Certifying the spin gap of an eight-site piece of the triangular lattice in the Hubbard model

The sites, with one orbital each, lie on a triangular grid:

 1   2   3
   4       5
     6   7   8

The 10 nearest-neighbour bonds are 1–2–3, 6–7–8, 1–4, 2–4, 3–5, 4–6, 5–7 and 5–8. The Hamiltonian is H = −t Σ hᵢⱼ + U Σ nᵢ↑nᵢ↓, where hᵢⱼ = Σσ (c†ᵢσ cⱼσ + h.c.) hops along a bond. Here t = 1 and U = 2, so energies are in units of t.

For four electrons in this finite lattice model, E(S) is the lowest energy with total spin S. Which spin lies lowest, and by how much?

Bounds are rounded outwards (lower ones down, upper ones up). Gaps and percentages come from the rounded numbers.

The one-electron levels are −2.562, −2, −1, 0, 1 (twice), 1.562 and 2, so four free electrons close a shell below a gap of 1.000. Site by site, the frontier orbitals are (0.41, 0.41, 0, 0.41, −0.41, 0, −0.41, −0.41) at −2 and (0, 0.29, 0.58, −0.29, 0.29, −0.58, −0.29, 0) at −1.

S | multiplets | free electrons | E(S) ≤ (numerical eigenvector)
0 | 336 | −9.12 | −8.219
1 | 378 | −8.12 | −7.507
2 | 70 | −5.56 | −5.561

The trial states suggest Δ = E(1) − E(0) ≈ 0.712, but a positive lower bound on Δ needs a lower bound on E(1) above −8.219. We minimize ⟨H⟩ over moments for which ⟨A†B⟩ is a positive semidefinite matrix, and verify the dual solution in interval arithmetic. The sector enters as ⟨A†Z⟩ = 0 for Z = Σnᵢ − 4 and the total Sᶻ − S and S⁺, which annihilate a multiplet's top state. Operators that lead to an impossible sector are set to annihilate the state. Moments are averaged over the four permutations of the sites that preserve H. Rung 0 draws A and B from 1, cᵢσ, nᵢ, nᵢ↑nᵢ↓, cᵢ↑cᵢ↓ and the spins Sᵢ, and each later rung adds a family, all together with adjoints, spin-rotated images and i ↔ j.

rung | added | moments | seconds | E(0) ≥ | E(1) ≥ | Δ ≥ | Δ ≤
0 | – | 71 and 124 | 0.06 | −9.124 | −8.124 | 0.095 | 1.617
1 | nᵢ↓cᵢ↑ on the 8 sites | 96 and 174 | 0.09 | −8.411 | −7.660 | 0.559 | 0.904
2 | Sᶻᵢcⱼ↑ + S⁻ᵢcⱼ↓ on the 10 bonds | 202 and 397 | 0.2 | −8.259 | −7.571 | 0.648 | 0.752
3 | Sᶻᵢcₖ↑ + S⁻ᵢcₖ↓ on the 10 pairs i, k two bonds apart | 375 and 791 | 1 | −8.240 | −7.548 | 0.671 | 0.733
4 | nᵢcⱼ↑ on the 10 bonds | 591 and 1241 | 2.8 | −8.229 | −7.519 | 0.700 | 0.722
5 | c†ⱼ↓cᵢ↑cᵢ↓ on the 10 bonds | 865 and 1800 | 5.4 | −8.223 | −7.512 | 0.707 | 0.716
6 | c†ᵢσ cⱼσ′ and cᵢσ cⱼσ′ on the 10 bonds | 954 and 2036 | 7.0 | −8.223 | −7.512 | 0.707 | 0.716

Rung 0 is the first to prove Δ > 0, and the last bracket is 1.3% as wide as the expected gap. For the other spins, a certified diagonalization gives E(2) ≥ −5.562. So the ground state is a singlet, and these bounds put every other spin at least 0.707 higher. Here the sectors are small enough for verified Cholesky factorizations of H − E. With the numerical eigenvectors they give −8.2197 ≤ E(0) ≤ −8.2196 and −7.5076 ≤ E(1) ≤ −7.5075, so 0.7120 ≤ Δ ≤ 0.7122. The differences of each rung's two lower bounds, 0.751, 0.688, 0.692, 0.710, 0.711 and 0.711 from rung 1 on, are only estimates. At rung 6, a rotation-invariant mixture with only ⟨S²⟩ ≥ 2 has 954 moments and gives E(1) ≥ −7.852, a loss of 0.340. Keeping Sᶻ = 1 but dropping the condition on S⁺ gives −7.512, with no loss at these digits.

Some uncertified moments at rung 6, beside the symmetry-averaged trial states', are:

moment | S = 0, optimum | S = 0, trial | S = 1, optimum | S = 1, trial
⟨Sᶻ₁⟩ | 0.000 | 0.000 | 0.083 | 0.082
⟨Sᶻ₂⟩ | 0.000 | 0.000 | 0.122 | 0.122
⟨Sᶻ₃⟩ | 0.000 | 0.000 | 0.174 | 0.174
⟨h₁₂⟩ | 1.108 | 1.111 | 0.824 | 0.825
⟨h₂₃⟩ | 0.518 | 0.515 | 0.792 | 0.792
⟨h₂₄⟩ | 1.206 | 1.209 | 0.760 | 0.761
electrons per orbital at −2.562 | 1.963 | 1.964 | 1.964 | 1.968
electrons per orbital at −2.000 | 1.959 | 1.963 | 1.000 | 0.997
electrons per orbital at −1.000 | 0.025 | 0.020 | 0.993 | 0.994
electrons per orbital at 0.000 | 0.010 | 0.010 | 0.015 | 0.012

For other values of U the first rungs give these lower bounds on Δ.

U | E(0) ≤ | E(1) ≤ | difference | rung 1 | rung 2 | rung 3 | rung 4 | rung 5 | rung 6
−8 | −18.676 | −13.611 | 5.065 | 3.998 | 4.399 | 4.548 | 4.886 | 4.976 | 4.981
−2 | −10.567 | −9.062 | 1.505 | 1.263 | 1.380 | 1.423 | 1.482 | 1.497 | 1.497
1 | −8.617 | −7.780 | 0.837 | 0.786 | 0.816 | 0.824 | 0.833 | 0.835 | 0.836
4 | −7.656 | −7.119 | 0.537 | 0.177 | 0.381 | 0.431 | 0.501 | 0.517 | 0.519
8 | −7.045 | −6.698 | 0.347 | −0.304 | 0.066 | 0.139 | 0.265 | 0.290 | 0.293
16 | −6.561 | −6.365 | 0.196 | −0.724 | −0.191 | −0.113 | 0.061 | 0.085 | 0.094